# Finding the square that refutes an approximate density matrix: three Al–H σ bonds of alane with its Al–H4 bond stretched to 3.25 Å

Alane (AlH₃, SMILES [AlH3]), with its Al–H4 bond stretched from 1.55 to 3.25 Å. Bond lengths in Å: Al–H2, Al–H3 1.55. We keep 6 electrons in 6 localized RHF/6-31G orbitals, and freeze the other 10. Filled in the mean field: 1 = σ(Al–H2), 2 = σ(Al–H3), 3 = σ(Al–H4). Empty: 4 = σ*(Al–H4), 5 = σ*(Al–H2), 6 = σ*(Al–H3). Only the repulsion integrals that round to at least 30 millihartree in size are kept, and the mean field of the others is included in h.

H = Σ h_pq E_pq + ½ Σ (pq|rs) (E_pq E_rs − δ_qr E_ps), where E_pq = a†_p↑ a_q↑ + a†_p↓ a_q↓. It is defined by these rounded integrals, in units of 5 millihartree, with h_pq = h_qp and (pq|rs) = (qp|rs) = (rs|pq). Any others are zero.
h11 = −377, h22 = −377, h33 = −272, h44 = −277, h55 = −268, h66 = −268, h12 = −12, h13 = −5, h15 = 9, h16 = −14, h23 = −5, h25 = −14, h26 = 9, h34 = −26, h35 = −17, h36 = −17, h45 = −14, h46 = −14, h56 = −9
(11|11) = 106, (11|22) = 47, (11|33) = 35, (11|44) = 46, (11|55) = 93, (11|66) = 50, (22|22) = 106, (22|33) = 35, (22|44) = 46, (22|55) = 50, (22|66) = 93, (33|33) = 74, (33|44) = 65, (33|55) = 38, (33|66) = 38, (44|44) = 65, (44|55) = 47, (44|66) = 47, (55|55) = 88, (55|66) = 51, (66|66) = 88
(15|15) = 24, (26|26) = 24, (34|34) = 24
(11|15) = −21, (11|25) = 7, (11|26) = 6, (11|34) = 11, (11|35) = 9, (11|46) = −6, (22|15) = 6, (22|16) = 7, (22|26) = −21, (22|34) = 11, (22|36) = 9, (22|45) = −6, (33|34) = −18, (33|45) = 6, (33|46) = 6, (44|34) = −7, (55|15) = −19, (55|34) = 10, (55|35) = 7, (66|26) = −19, (66|34) = 10, (66|36) = 7

Proved bounds are rounded outwards. Means, estimates and other approximate numbers below are rounded one at a time, so a list of them can miss its exact total in the last digit, and one that shows as zero may just be small.

Several common approximations to the lowest energy E of 6 electrons aren't the energy of any state, so they can fall below E. When one does, its one- and two-electron density matrices must give a negative mean to some operator that is really nonnegative. The aim is to find a simple one, a square |A|² = A†A, since the same squares are what a rigorous lower bound would need.

## A trial state

H is small enough to diagonalize numerically, so we use the ground state and its energy to choose a short trial state, allowing up to six configurations and 20 determinants in all. For an upper bound, mix these configurations, where |220↑0↓⟩ means a†_1↑ a†_1↓ a†_2↑ a†_2↓ a†_4↑ a†_6↓ acting on the vacuum, and so on:
φ1 = |222000⟩
φ2 = |220200⟩
φ3 = |202002⟩ + |022020⟩
φ4 = |220↑↓0⟩ − |220↓↑0⟩ + |220↑0↓⟩ − |220↓0↑⟩
φ5 = |22↑↓00⟩ − |22↓↑00⟩
φ6 = |22↑0↓0⟩ − |22↓0↑0⟩ + |22↑00↓⟩ − |22↓00↑⟩
The determinant |222000⟩ has the energy −2·377 − 2·377 − 2·272 + 106 + 106 + 74 + 4·47 + 4·35 + 4·35 = −1298. By the Slater–Condon rules, the lower triangle of ⟨φi|H + 1298|φj⟩ is
φ1: 0
φ2: 24, 69
φ3: 48, 0, 448
φ4: 0, −104, 0, 516
φ5: 0, 22, 0, 4, 108
φ6: 4, 0, 0, 112, −80, 324
Take ψ = 100 φ1 − 41 φ2 − 10 φ3 − 8 φ4 + 9 φ5 + 3 φ6. Then ⟨ψ|H + 1298|ψ⟩ = −179655 and ⟨ψ|ψ⟩ = 12335, so E ≤ −1298 − 179655/12335 ≤ −1312.56.

## Three approximations

For each excited configuration φk, let v be its matrix element with φ1, d its diagonal element in the matrix above, and s = ⟨φk|φk⟩. Second-order (Epstein–Nesbet) perturbation theory gives it the amplitude −v/d and lowers the energy by v²/d. Treating the excitations as independent solves each 2 × 2 problem with φ1 exactly, which lowers the energy by √((d/2s)² + v²/s) − d/2s. The coupled electron pair approximation CEPA(0) keeps the couplings between the excitations, and solves Σ_l K_kl t_l = −v_k, with K the excited configurations' block of the matrix above. Each excitation then lowers the energy by −v t. We confine all three methods to these configurations, which we picked from the single and double excitations of φ1 in the ground state.

| configuration | v | d | s | second order | independent | CEPA(0) t | −v t |
| --- | --- | --- | --- | --- | --- | --- | --- |
| φ2 | 24 | 69 | 1 | 8.348 | 7.527 | −0.63683 | 15.284 |
| φ3 | 48 | 448 | 2 | 5.143 | 5.030 | −0.10714 | 5.143 |
| φ4 | 0 | 516 | 4 | 0.000 | 0.000 | −0.149 | 0.000 |
| φ5 | 0 | 108 | 2 | 0.000 | 0.000 | 0.201 | 0.000 |
| φ6 | 4 | 324 | 4 | 0.049 | 0.049 | 0.089 | −0.356 |

The energies are about −1311.54 from second-order perturbation theory, −1310.61 from independent excitations and −1318.07 from CEPA(0). Diagonalizing gives E ≈ −1314.47 (computed, not proved), so one of them is too low. Consider CEPA(0).

## Its density matrices

The linear equations make ⟨u|H − E₁|u⟩ stationary, for u = φ1 + Σ t φ and E₁ the energy of φ1, and its value is then Σ v t. So the method's energy is Σ w ⟨u|H|u⟩ for these unnormalized vectors u and weights w, with the amplitudes rounded:
u1 = φ1 − 0.637 φ2 − 0.107 φ3 − 0.149 φ4 + 0.201 φ5 + 0.089 φ6, with w = 1
u2 = φ1, with w = −0.629957
The last weight makes Σ w ⟨u|u⟩ = 1. With these rounded amplitudes, taking the means of all one- and two-electron operators by the same rule gives the energy −1318.07 and the occupations (1.977, 1.977, 0.898, 0.981, 0.083, 0.083), after rounding. Only φ1 has a negative weight. So a square can be negative only if it is smaller on u1 than on φ1, for their lengths.

## The search

Let P_pp = a_p↓ a_p↑ and P_pq = a_q↓ a_p↑ + a_p↓ a_q↑ remove singlet pairs, let R_pq = (√2 a_q↑ a_p↑, a_q↓ a_p↑ + a_q↑ a_p↓, √2 a_q↓ a_p↓) remove a triplet pair, and let S_pq = ½ a_p† σ a_q, with σ the Pauli matrices. Write P12 for P_pq with p = 1 and q = 2, and so on, and sum a vector's square over its components. Squares of the P and R make up the D condition, those of their adjoints the Q condition, and those of the E and S the G condition. In each of the six types P, R, P†, R†, E and S, start from an operator A that annihilates φ1, and an operator B that takes φ1, or another configuration, to the same place as A takes an excited configuration. The mean of |A + cB|² is least at c = −⟨A†B⟩/⟨B†B⟩, where it is ⟨A†A⟩ − ⟨A†B⟩²/⟨B†B⟩. To find such pairs, compute these means for every A that annihilates φ1 and every B of its type that doesn't, apart from the E_pp and S_pp.

Of the 90 pairs with |⟨A†B⟩| > 0.02 and ⟨B†B⟩ > 0.1, the table has the eight with the largest ⟨A†B⟩²/⟨B†B⟩, taking at most two of each type.

| A | B | ⟨A†A⟩ | ⟨A†B⟩ | ⟨B†B⟩ | least mean |
| --- | --- | --- | --- | --- | --- |
| P34 | P33 | 0.1616 | 0.4020 | 0.3929 | −0.2497 |
| P44 | P33 | 0.40577 | −0.63700 | 0.39294 | −0.6269 |
| P33† | P44† | 0.49457 | −0.63700 | 0.42463 | −0.4610 |
| P34† | P44† | 0.28209 | −0.34896 | 0.42463 | −0.0047 |
| E34 | E43 | 1.0619 | −1.2740 | 0.9792 | −0.5957 |
| E34 | E53 | 1.0619 | −0.2980 | 0.8913 | 0.9623 |
| S34 | S43 | 0.67526 | 0.95550 | 0.61317 | −0.8137 |
| S35 | S43 | 0.0333 | 0.2235 | 0.6132 | −0.0482 |

An operator can take part in several excitations, and then it needs a partner for each. So in each type, take up to ten operators from the leading pairs, and try every set of two to four of them that has an A and a B and is connected by means above 0.02 in size. The best set is the one whose matrix of means ⟨X†Y⟩ has the lowest eigenvalue, after a penalty for each extra operator. Of the 381 sets tried, here is the best in each type, unless it has only two operators, with the lower triangle of its matrix of means.

For removing a triplet pair:
R14: 2.9434
R15: 0.6768, 0.1807
R13: 0.2786, 0.3543, 2.6264
Before rounding, its lowest eigenvalue is about −0.0069.

For adding a triplet pair:
R34†: 0.3615
R35†: −0.6768, 3.1242
R36†: −0.6768, −0.1807, 3.1242
R45†: 0.3543, −0.2786, 0.0000, 2.8071
Before rounding, its lowest eigenvalue is about 0.0179.

## A negative square

Among the best sets of each type, the most negative eigenvalue is about −0.3118, and comes from moving an electron with a spin matrix. Rounding its eigenvector gives the square
|−0.97 S34 + S43|²
Its matrix elements ⟨u|·|u⟩ in u1 and u2 are about 0.33979 and 1.50000. With their weights these add up to about −0.60515, and exact arithmetic confirms that the sum is negative. In ψ, which is a real state, the same square has the mean 0.48230.

## Result

So it is proved that no state, pure or mixed, has these density matrices: they break the G condition. The lowest eigenvalues of the whole D, Q and G matrices, in these operators, are about −0.3215, −0.3291 and −0.6249. Imposing all three conditions and minimizing gives a lower bound of about −1315.31 (computed, not proved), which rules out the approximate energy too, by 2.76.

# The same method for one C–N π bond and four lone pairs of the molecule CH₅FN₂ (SMILES NNCF) with its C–F bond stretched to 3.55 Å

The molecule CH₅FN₂ (SMILES NNCF, with its heavy atoms numbered from the left), with its C–F bond stretched from 1.40 to 3.55 Å. Bond lengths in Å: N2–C 1.41. We keep 10 electrons in 6 localized RHF/6-31G orbitals, and freeze the other 24. Filled in the mean field: 1 = s(F), 2 = π(N2–C), 3 = p(F), 4 = p′(F), 5 = p′′(F). Empty: 6 = π*(N2–C). Only the repulsion integrals that round to at least 10 millihartree in size are kept, and the mean field of the others is included in h.

H = Σ h_pq E_pq + ½ Σ (pq|rs) (E_pq E_rs − δ_qr E_ps), where E_pq = a†_p↑ a_q↑ + a†_p↓ a_q↓. It is defined by these rounded integrals, in millihartree, with h_pq = h_qp and (pq|rs) = (qp|rs) = (rs|pq). Any others are zero.
h11 = −6772, h22 = −2278, h33 = −5890, h44 = −5890, h55 = −5502, h66 = −2351, h12 = 2, h15 = 20, h25 = 137, h26 = −100, h56 = 1023
(11|11) = 883, (11|22) = 129, (11|33) = 845, (11|44) = 845, (11|55) = 773, (11|66) = 209, (22|22) = 575, (22|33) = 128, (22|44) = 128, (22|55) = 152, (22|66) = 431, (33|33) = 872, (33|44) = 786, (33|55) = 720, (33|66) = 203, (44|44) = 872, (44|55) = 720, (44|66) = 203, (55|55) = 734, (55|66) = 234, (66|66) = 496
(13|13) = 171, (14|14) = 171, (15|15) = 153, (16|16) = 14, (26|26) = 124, (34|34) = 43, (35|35) = 39, (45|45) = 39, (56|56) = 76
(11|25) = −25, (11|26) = 27, (11|56) = −185, (22|15) = −10, (22|26) = −103, (22|56) = 73, (33|25) = −23, (33|26) = 25, (33|56) = −170, (44|25) = −23, (44|26) = 25, (44|56) = −170, (55|25) = −21, (55|26) = 32, (55|56) = −164, (66|15) = −14, (66|25) = 20, (66|26) = 45, (66|56) = 74
(15|16) = −46, (25|26) = 26, (25|56) = 14, (26|56) = 10, (35|36) = −12, (45|46) = −12

Several common approximations to the lowest energy E of 10 electrons aren't the energy of any state, so they can fall below E.

## A trial state

H is small enough to diagonalize numerically, so we use the ground state and its energy to choose a short trial state, allowing up to six configurations and 20 determinants in all. For an upper bound, mix these configurations, where |2222↑↓⟩ means a†_1↑ a†_1↓ a†_2↑ a†_2↓ a†_3↑ a†_3↓ a†_4↑ a†_4↓ a†_5↑ a†_6↓ acting on the vacuum, and so on:
φ1 = |222220⟩
φ2 = |202222⟩
φ3 = |222202⟩
φ4 = |2222↑↓⟩ − |2222↓↑⟩
φ5 = |2↑22↓2⟩ − |2↓22↑2⟩
φ6 = |2↑222↓⟩ − |2↓222↑⟩
The determinant |222220⟩ has the energy −2·6772 − 2·2278 − 2·5890 − 2·5890 − 2·5502 + 883 + 575 + 872 + 872 + 734 + 4·129 + 4·845 + 4·845 + 4·773 + 4·128 + 4·128 + 4·152 + 4·786 + 4·720 + 4·720 − 2·171 − 2·171 − 2·153 − 2·43 − 2·39 − 2·39 = −29056. By the Slater–Condon rules, the lower triangle of ⟨φi|H + 29056|φj⟩ is
φ1: 0
φ2: 124, 843
φ3: 76, 0, 974
φ4: −2, −52, 474, 364
φ5: −20, 8, 50, 0, 812
φ6: 2, 298, −28, 52, 52, 882
Take ψ = 100 φ1 − 14 φ2 − 15 φ3 + 15 φ4 + 3 φ5 + 3 φ6. Then ⟨ψ|H + 29056|ψ⟩ = −324004 and ⟨ψ|ψ⟩ = 10907, so E ≤ −29056 − 324004/10907 ≤ −29085.7.

## Three approximations

| configuration | v | d | s | second order | independent | CEPA(0) t | −v t |
| --- | --- | --- | --- | --- | --- | --- | --- |
| φ2 | 124 | 843 | 1 | 18.24 | 17.86 | −0.14145 | 17.54 |
| φ3 | 76 | 974 | 1 | 5.93 | 5.89 | −0.1922 | 14.61 |
| φ4 | −2 | 364 | 2 | 0.01 | 0.01 | 0.232 | 0.46 |
| φ5 | −20 | 812 | 2 | 0.49 | 0.49 | 0.0364 | 0.73 |
| φ6 | 2 | 882 | 2 | 0.00 | 0.00 | 0.024 | −0.05 |

The energies are about −29080.7 from second-order perturbation theory, −29080.3 from independent excitations and −29089.3 from CEPA(0). Diagonalizing gives E ≈ −29085.8 (computed, not proved), so one of them is too low. Consider CEPA(0).

## Its density matrices

The linear equations make ⟨u|H − E₁|u⟩ stationary, for u = φ1 + Σ t φ and E₁ the energy of φ1, and its value is then Σ v t. So the method's energy is Σ w ⟨u|H|u⟩ for these unnormalized vectors u and weights w, with the amplitudes rounded:
u1 = φ1 − 0.141 φ2 − 0.192 φ3 + 0.232 φ4 + 0.036 φ5 + 0.024 φ6, with w = 1
u2 = φ1, with w = −0.168137
With these rounded amplitudes, taking the means of all one- and two-electron operators by the same rule gives the energy −29089.3 and the occupations (2.000, 1.956, 2.000, 2.000, 1.816, 0.227), after rounding. Only φ1 has a negative weight. So a square can be negative only if it is smaller on u1 than on φ1, for their lengths.

## The search

Of the 49 pairs with |⟨A†B⟩| > 0.02 and ⟨B†B⟩ > 0.1, the table has the eight with the largest ⟨A†B⟩²/⟨B†B⟩, taking at most two of each type.

| A | B | ⟨A†A⟩ | ⟨A†B⟩ | ⟨B†B⟩ | least mean |
| --- | --- | --- | --- | --- | --- |
| P26 | P25 | 0.1863 | 0.3766 | 1.7777 | 0.1065 |
| P56 | P55 | 0.2588 | 0.4623 | 0.8529 | 0.0082 |
| R16 | R15 | 0.68242 | 1.11955 | 5.44810 | 0.4524 |
| R26 | R25 | 0.5519 | 1.1196 | 5.3176 | 0.3162 |
| P56† | P66† | 0.2153 | −0.4640 | 0.8319 | −0.0435 |
| E51 | E61 | 0.1840 | −0.3732 | 1.7725 | 0.1054 |
| E53 | E63 | 0.1840 | −0.3732 | 1.7725 | 0.1054 |
| S56 | S65 | 0.0572 | 0.2880 | 1.2487 | −0.0092 |

Of the 61 sets tried, here is the best in each type, unless it has only two operators, with the lower triangle of its matrix of means.

For removing a singlet pair:
P26: 0.1863
P56: −0.0128, 0.2588
P55: 0.0092, 0.4623, 0.8529
P25: 0.3766, 0.0579, −0.0213, 1.7777
Before rounding, its lowest eigenvalue is about −0.0032.

For removing a triplet pair:
R26: 0.5519
R56: −0.1053, 0.1305
R25: 1.1196, −0.0736, 5.3176
Before rounding, its lowest eigenvalue is about 0.0929.

## A negative square

Among the best sets of each type, the most negative eigenvalue is about −0.0335, and comes from adding a singlet pair. Rounding its eigenvector gives the square
|P56† + 0.54 P66†|²
Its matrix elements ⟨u|·|u⟩ in u1 and u2 are about 0.00578 and 0.29160. With their weights these add up to about −0.04325, and exact arithmetic confirms that the sum is negative. In ψ, which is a real state, the same square has the mean 0.05281.

## Result

So it is proved that no state, pure or mixed, has these density matrices: they break the Q condition. The lowest eigenvalues of the whole D, Q and G matrices, in these operators, are about −0.0227, −0.0408 and −0.0533. Imposing all three conditions and minimizing gives a lower bound of about −29085.8 (computed, not proved), which rules out the approximate energy too, by 3.5.